Exactly solvable pieces for the spin-2 Heisenberg model on the checkerboard lattice, J = (−1, 1/3)

Spins 2 sit on the infinite checkerboard lattice (a square lattice with both diagonals in every other square). Its 2D cell has two sites (A1, A2), and A2(1,0) is A2 shifted by (1,0) cells. Each cell's six bonds form two symmetry classes:
class 1, J₁ = −1: A1–A2, A1–A2(1,0), A1–A2(0,1), A1–A2(1,1) (making a connected net)
class 2, J₂ = 1/3: A1–A1(0,1), A2–A2(1,0) (making chains)
H = Σ J Sᵢ·Sⱼ counts each bond once, with ħ = 1. Bound the ground-state energy per site, e.

Decimal bounds are rounded outwards (lower ones down, upper ones up). Gaps and percentages come from the printed numbers.

Let cₖ be the mean of ⟨S·S⟩ over class k. The classes have 2 and 1 bonds per site, so e = −2c₁ + (1/3)c₂. An operator inequality on a small piece, averaged over its symmetry copies, constrains c₁ and c₂ in any state. Minimizing e under such constraints gives a lower bound. A piece's sites are numbered as listed, and a sum of spins shares its letter with its quantum number.

Single bonds allow −6 ≤ c₁, c₂ ≤ 4, so e ≥ −10, with the optimum c = (4, −6).

Stars.
(a) On the two-arm star {A1, A1(0,1), A1(0,−1)}, K = S₂+S₃ and T = S₁+K give S₁·K = (1/2)T(T+1) − (1/2)K(K+1) − 3, with minimum −10 at (K, T) = (4, 2) (next −8 at (3, 1), then −7 at (4, 3)). Its two bonds of class 2 give 2c₂ ≥ −10, which the last optimum's −12 violates.
By c₁ ≤ 4 and (a), e = 2(−c₁) + (1/6)(2c₂) ≥ −8 − 5/3 = −29/3, now at c = (4, −5).

Simplices gain nothing, as c = (4, −5) still satisfies the one inequality kept for these pieces: 4c₁ + 2c₂ ≥ −12, from equal weights on the tetrahedron {A1, A2, A1(0,−1), A2(1,0)}.

Complete multipartite pieces gain nothing, as c = (4, −5) still satisfies both inequalities kept for these pieces: 2c₁ + 2c₂ ≥ −20, from equal weights on the square {A1, A2, A1(0,−1), A2(1,0)} (opposite corners first); and 4c₁ ≥ −20, from equal weights on the square {A1, A1(1,0), A2(1,0), A2(1,1)} (opposite corners first).

Pieces with weighted inner bonds.
(b) On the triangle {A1, A2, A2(1,0)}, K = S₂+S₃ and T = S₁+K give −2S₁·K + S₂·S₃ = −T(T+1) + (3/2)K(K+1), with minimum −12 at (K, T) = (3, 5) and (4, 6) (next −11 at (2, 4), then −9 at (1, 3)). Its bonds 1–2, 1–3 (class 1) and 2–3 (class 2), counted with their weights, give −4c₁ + c₂ ≥ −12, which the last optimum's −21 violates.
By c₁ ≤ 4 and (b), e = (2/3)(−c₁) + (1/3)(−4c₁ + c₂) ≥ −8/3 − 4 = −20/3, now at c = (4, 4).

Trial states give upper bounds.
Put all spins up. Then 0 of 4 and 0 of 2 bonds are antiparallel, so c = (4, 4) and e ≤ −20/3 < −6.6666.

Each row keeps the pieces above it, except in the last column. Gaps run from the exact fractions above to the −20/3 of the collinear state, relative to its magnitude.
pieces added | inequalities kept for these pieces (the strongest for each left side) | e ≥ | gap | e ≥ from these and single bonds
single bonds | 4 | −10.0000 | 50% | −10.0000
stars | 6 | −9.6667 | 45% | −9.6667
simplices | 1 | −9.6667 | 45% | −10.0000
complete multipartite pieces | 2 | −9.6667 | 45% | −10.0000
pieces with weighted inner bonds | 87 | −6.6667 | 0% | −6.6667
Of the inequalities kept in all rows together, 91 aren't printed above, as no bound in the table needs them.

The bounds meet, so e = −20/3 and the collinear state is an exact ground state. With e ≤ −20/3, single bonds and the lettered inequalities force c₁ = 4; c₂ = 4.

Varying J₂ alone also uses:
  −20c₁ + 8c₂ ≥ −48, from weights 4 (1–2, 3–4) and −5 (1–3, 1–4, 2–3, 2–4) on the tetrahedron {A1, A1(0,1), A2(0,1), A2(1,1)}
The bound is then a broken line:
J₂ | optimal c | e ≥
0 to 4/5 | (4, 4) | −8 + 4J₂
4/5 to 2 | (2/5, −5) | −4/5 − 5J₂
From J₂ = 0 to 4/5 the bound equals the energy of the collinear state, which is therefore a ground state there.